A two-dimensional donor with Rashba and Dresselhaus couplings

In effective atomic units, H = ½p² + 2σ_xp_y − σ_yp_x − 1/r, with Pauli matrices σ. The Rashba and Dresselhaus constants are 1.5 and 0.5, with x along [110]. Enclose E, the lowest level with J_z = L_z + σ_z/2 ≡ 1/2 mod 2, in the 2D continuum.

Bounds are rounded outwards (lower ones down, upper ones up), and each ε up to which W ≥ 0 is proved is rounded down. Gaps and percentages come from the printed numbers.

Without the attraction, H₀ has the lowest band ½p² − √((2p_y)² + p_x²). Its minimum is at |p| = 2, where the energy is E₀ = −2²/2 = −2.

Absorbing the coupling into a matrix gauge field costs at most (1 + 4)/2, so the diamagnetic inequality gives E ≥ −2 − 2.5 = −4.5. Giving 0.245p² to the attraction puts its lowest level in this sector, n = 1/2, at −2/0.49. Then the band of H₀ − 0.245p² starts at −2²/1.02 = −200/51. Together, E ≥ −8.004. From above, the trial function e^(−λr) with n, m, spin = 1/2, 0, ↑ has ⟨H⟩ = 0.5λ² − 2λ, and λ = 2 gives E ≤ −2.

To prove E ≥ ε, show that H − ε has no negative eigenvalue. For a share t of the kinetic energy, write H − ε = [t(p² + λ²)/2 − 1/r] + W. The bracket is diagonal in the Sturmians, which are Coulomb functions with the common exponent λ and ⟨1/r⟩ = 1. Its entries are tλn − 1, with n = radial nodes + |m| + ½, so only the first few are negative. If W ≥ 0, then W ≥ WP(PWP)⁻¹PW for any projector P (Aronszajn), and with P on a few Sturmians that leaves a finite matrix. For one function φ, with w = ⟨s, Wφ⟩ on each Sturmian s, the determinant changes sign, so that one negative eigenvalue is lifted, if ⟨φ, Wφ⟩ + Σw²/(tλn − 1) < 0. Sturmians left out of a table have w = 0.

Take t = 0.4, λ = 3 and ε = −5.3. Then the band of H₀ − 0.2p² starts at −2²/1.2 = −10/3. That is at least ε + tλ²/2 = −3.5, so W ≥ 0. For the single Sturmian φ with n, m, spin = 1/2, 0, ↑,
  Wφ = [0.9/r + 0.8 + 2σ_xp_y − σ_yp_x]φ.
The table has each operator's element between s and φ at λ = 1. By scaling, w is their sum with the weights 0.8/3 ≈ 0.26667, 2 and −1, plus 0.9 for s = φ.
s (n, m, spin) | overlap | σ_xp_y | σ_yp_x | w | tλn − 1 | w²/(tλn − 1)
1/2, 0, ↑ | 1/2 | 0 | 0 | 1.033 | −0.4 | −2.668
3/2, 0, ↑ | −1/2 | 0 | 0 | −0.1333 | 0.8 | 0.02221
3/2, 1, ↓ | 0 | √2/4 | −√2/4 | 1.061 | 0.8 | 1.407
3/2, −1, ↓ | 0 | −√2/4 | −√2/4 | −0.3536 | 0.8 | 0.1563
The last column and ⟨φ, Wφ⟩ = 1.033 add up to −0.049 < 0. That lifts the bracket's only negative entry, so E ≥ −5.3.

A mixture φ = Σ c·s does better, at t = 0.32, λ = 3 and ε = −4.44. Then the band of H₀ − 0.16p² starts at −2²/1.36 = −50/17. That covers ε + tλ²/2 = −3. With ⟨X⟩ for ⟨s, Xφ⟩ at λ = 3,
  w = ⟨s, Wφ⟩ = 2.04·n·c − 0.06⟨1⟩ + 2⟨σ_xp_y⟩ − ⟨σ_yp_x⟩.
s (n, m, spin) | c | ⟨1⟩ | ⟨σ_xp_y⟩ | ⟨σ_yp_x⟩ | w | tλn − 1 | w²/(tλn − 1)
1/2, 0, ↑ | 15 | 2.5000 | −1.7678 | 1.0607 | 10.554 | −0.52 | −214.21
3/2, 0, ↑ | 0 | −2.5000 | 0 | 0 | 0.15000 | 0.44 | 0.0511
3/2, 1, ↓ | −4 | −2.0000 | 5.3033 | −5.3033 | 3.7899 | 0.44 | 32.644
3/2, −1, ↓ | 1 | 0.50000 | −5.3033 | −5.3033 | −2.2733 | 0.44 | 11.745
5/2, 0, ↑ | 0 | 0 | 1.76777 | −1.06066 | 4.5962 | 1.4 | 15.089
5/2, 1, ↓ | 0 | 1.1547 | 0 | 0 | −0.069282 | 1.4 | 0.00343
5/2, −1, ↓ | 0 | −0.28868 | 0 | 0 | 0.017321 | 1.4 | 2.14e-4
5/2, 2, ↑ | 0 | 0 | −3.4641 | −3.4641 | −3.4641 | 1.4 | 8.5714
5/2, −2, ↑ | 0 | 0 | −0.86603 | 0.86603 | −2.5981 | 1.4 | 4.8215
Here Σ cw = 140.9 and the last column sums to −141.3. Their total is negative, so E ≥ −4.44.

Now P takes all Sturmians with n ≤ N. The upper bound is Rayleigh–Ritz's in the same shells, with its own λ, and both are checked in interval arithmetic.
N | functions | λ | t | lower | upper | gap/binding | seconds, given λ
1/2 | 1 | 3 | 0.4 | −5.3 | −2.0 | 1.5 | 0.008
3/2 | 4 | 3 | 0.32 | −4.43 | −3.88 | 0.25 | 0.008
5/2 | 9 | 3 | 0.3 | −4.251 | −4.133 | 0.054 | 0.008
9/2 | 25 | 3 | 0.299 | −4.2058 | −4.2019 | 0.0018 | 0.01
13/2 | 49 | 3 | 0.299 | −4.204445 | −4.204328 | 5.3e-5 | 0.02
19/2 | 100 | 3 | 0.299 | −4.20440595 | −4.20440541 | 2.4e-7 | 0.03
The binding energy obeys 2.20440541 ≤ E₀ − E ≤ 2.20440595, and relative gaps use its lower end. The earlier lower bounds fall short of the best upper one by 13% (diamagnetic inequality), 172% (shared kinetic energy), 50% (one-function projection) and 11% (mixture).

Perturbation theory from −2 adds −2.5 (|m| = 1) at second order. Its total, −4.500, is below the best lower bound by 13% of the binding energy.

Keeping only the lowest angular momenta, at N = 13/2 and the same λ, with t searched afresh:
max abs(m) | its weight in ψ at N = 19/2 (uncertified) | lower | upper
0 | 0.6401 | −5.14 | −1.9
1 | 0.3113 | −4.36 | −4.00
2 | 0.0400 | −4.230 | −4.167
3 | 0.0076 | −4.2075 | −4.1999
4 | 8.8e-4 | −4.20487 | −4.20356

At N = 13/2 and λ = 3, a small t leaves more Sturmians with tλn < 1, and a large t makes W ≥ 0 fail sooner:
t | 1/(tλ) | W ≥ 0 is proved up to ε = | lower
0.03 | 11.1 | −2.197 | none found
0.07 | 4.76 | −2.466 | −4.2060
0.2 | 1.67 | −3.400 | −4.20456
0.299 | 1.11 | −4.199 | −4.204445
0.59 | 0.565 | −7.534 | −7.54

The best Ritz function's moments (uncertified), with the first trial's in brackets, are ⟨1/r⟩ ≈ 4.24 (4.00), ⟨r⟩ ≈ 0.462 (0.500), ⟨σ_xp_y⟩ ≈ −1.86 (0) and ⟨σ_yp_x⟩ ≈ 0.444 (0).

Varying a factor on the coupling:
factor | E₀ | binding at least | at most
0.3 | −0.18 | 2.0397 | 2.0398
0.7 | −0.98 | 2.1432 | 2.1433
1 | −2 | 2.2044 | 2.2045
1.4 | −3.92 | 2.2531 | 2.2533